Sturm sequences for nine atoms in a Kerr cavity with seven excitations

A boson a and a spin 9/2 have H = Ua†²a² + δa†a + g(a†S⁻ + aS⁺), with a†a + Sᶻ = 5/2. Enclose the two lowest levels E₀ and E₁ for
  (a) U = −2, δ = 1, g = 3
  (b) U = −2, δ = −3, g = 1
  (c) U = 1, δ = 2, g = 2
  (d) U = 1, δ = 8, g = 3

Bounds are rounded outwards (lower ones down, upper ones up), and square roots are rounded up. Percentages come from the rounded numbers as printed, and are rounded up.

(a) In the states with k photons, for k = 0 to 7, H is tridiagonal, and the squared element from k to k + 1 is cₖ = g²(k + 1)(7 − k)(k + 3). The diagonal is d = (0, 1, −2, −9, −20, −35, −54, −77), and c = (189, 432, 675, 864, 945, 864, 567). With √c ≤ (13.8, 20.8, 26, 29.4, 30.8, 29.4, 23.9), Gershgorin gives E₀ ≥ −107.3. Gaussian elimination writes H − E as a sum of squares, weighted by the pivots q₀ = d₀ − E and qₖ₊₁ = dₖ₊₁ − E − cₖ/qₖ. By Sylvester's law of inertia, as many are negative as there are levels below E. They are exact fractions, shown rounded:
E | pivots (rounded) | levels below E
−99 | 99.00, 98.09, 92.60, 82.71, 68.55, 50.22, 27.79, 1.60 | 0
−98 | 98.00, 97.07, 91.55, 81.63, 67.42, 48.98, 26.36, −0.51 | 1
−71 | 71.00, 69.34, 62.77, 51.25, 34.14, 8.32, −86.85, 0.53 | 1
−70 | 70.00, 68.30, 61.67, 50.06, 32.74, 6.14, −124.82, −2.46 | 2
So −99 < E₀ < −98 and −71 < E₁ < −70. E₁ − E₀ is 28 to within 3.6%.

(b) The diagonal is d = (0, −3, −10, −21, −36, −55, −78, −105), and c = (21, 48, 75, 96, 105, 96, 63). With √c ≤ (4.6, 7, 8.7, 9.8, 10.3, 9.8, 8), Gershgorin gives E₀ ≥ −113.
E | pivots (rounded) | levels below E
−108 | 108.00, 104.81, 97.54, 86.23, 70.89, 51.52, 28.14, 0.76 | 0
−107 | 107.00, 103.80, 96.54, 85.22, 69.87, 50.50, 27.10, −0.32 | 1
−80 | 80.00, 76.74, 69.37, 57.92, 42.34, 22.52, −2.26, 2.84 | 1
−79 | 79.00, 75.73, 68.37, 56.90, 41.31, 21.46, −3.47, −7.86 | 2
So −108 < E₀ < −107 and −80 < E₁ < −79. E₁ − E₀ is 28 to within 3.6%.

(c) The diagonal is d = (0, 2, 6, 12, 20, 30, 42, 56), and c = (84, 192, 300, 384, 420, 384, 252). With √c ≤ (9.2, 13.9, 17.4, 19.6, 20.5, 19.6, 15.9), Gershgorin gives E₀ ≥ −25.3.
E | pivots (rounded) | levels below E
−20.2 | 20.20, 18.04, 15.56, 12.92, 10.47, 10.09, 24.16, 65.77 | 0
−20.1 | 20.10, 17.92, 15.39, 12.60, 9.63, 6.48, 2.85, −12.34 | 1
−9.2 | 9.20, 2.07, −77.57, 25.07, 13.88, 8.94, 8.26, 34.70 | 1
−9.1 | 9.10, 1.87, −87.62, 24.52, 13.44, 7.85, 2.21, −48.92 | 2
So −20.2 < E₀ < −20.1 and −9.2 < E₁ < −9.1. E₁ − E₀ is 11 to within 1.0%.

(d) The diagonal is d = (0, 8, 18, 30, 44, 60, 78, 98), and c = (189, 432, 675, 864, 945, 864, 567). With √c ≤ (13.8, 20.8, 26, 29.4, 30.8, 29.4, 23.9), Gershgorin gives E₀ ≥ −28.8.
E | pivots (rounded) | levels below E
−21.8 | 21.80, 21.13, 19.36, 16.93, 14.75, 17.75, 51.13, 108.71 | 0
−21.7 | 21.70, 20.99, 19.12, 16.39, 13.00, 9.01, 3.84, −28.13 | 1
−6.9 | 6.90, −12.49, 59.48, 25.55, 17.09, 11.60, 10.39, 50.31 | 1
−6.8 | 6.80, −12.99, 58.05, 25.17, 16.48, 9.44, −6.72, 189.21 | 2
So −21.8 < E₀ < −21.7 and −6.9 < E₁ < −6.8. E₁ − E₀ is 14.9 to within 0.7%.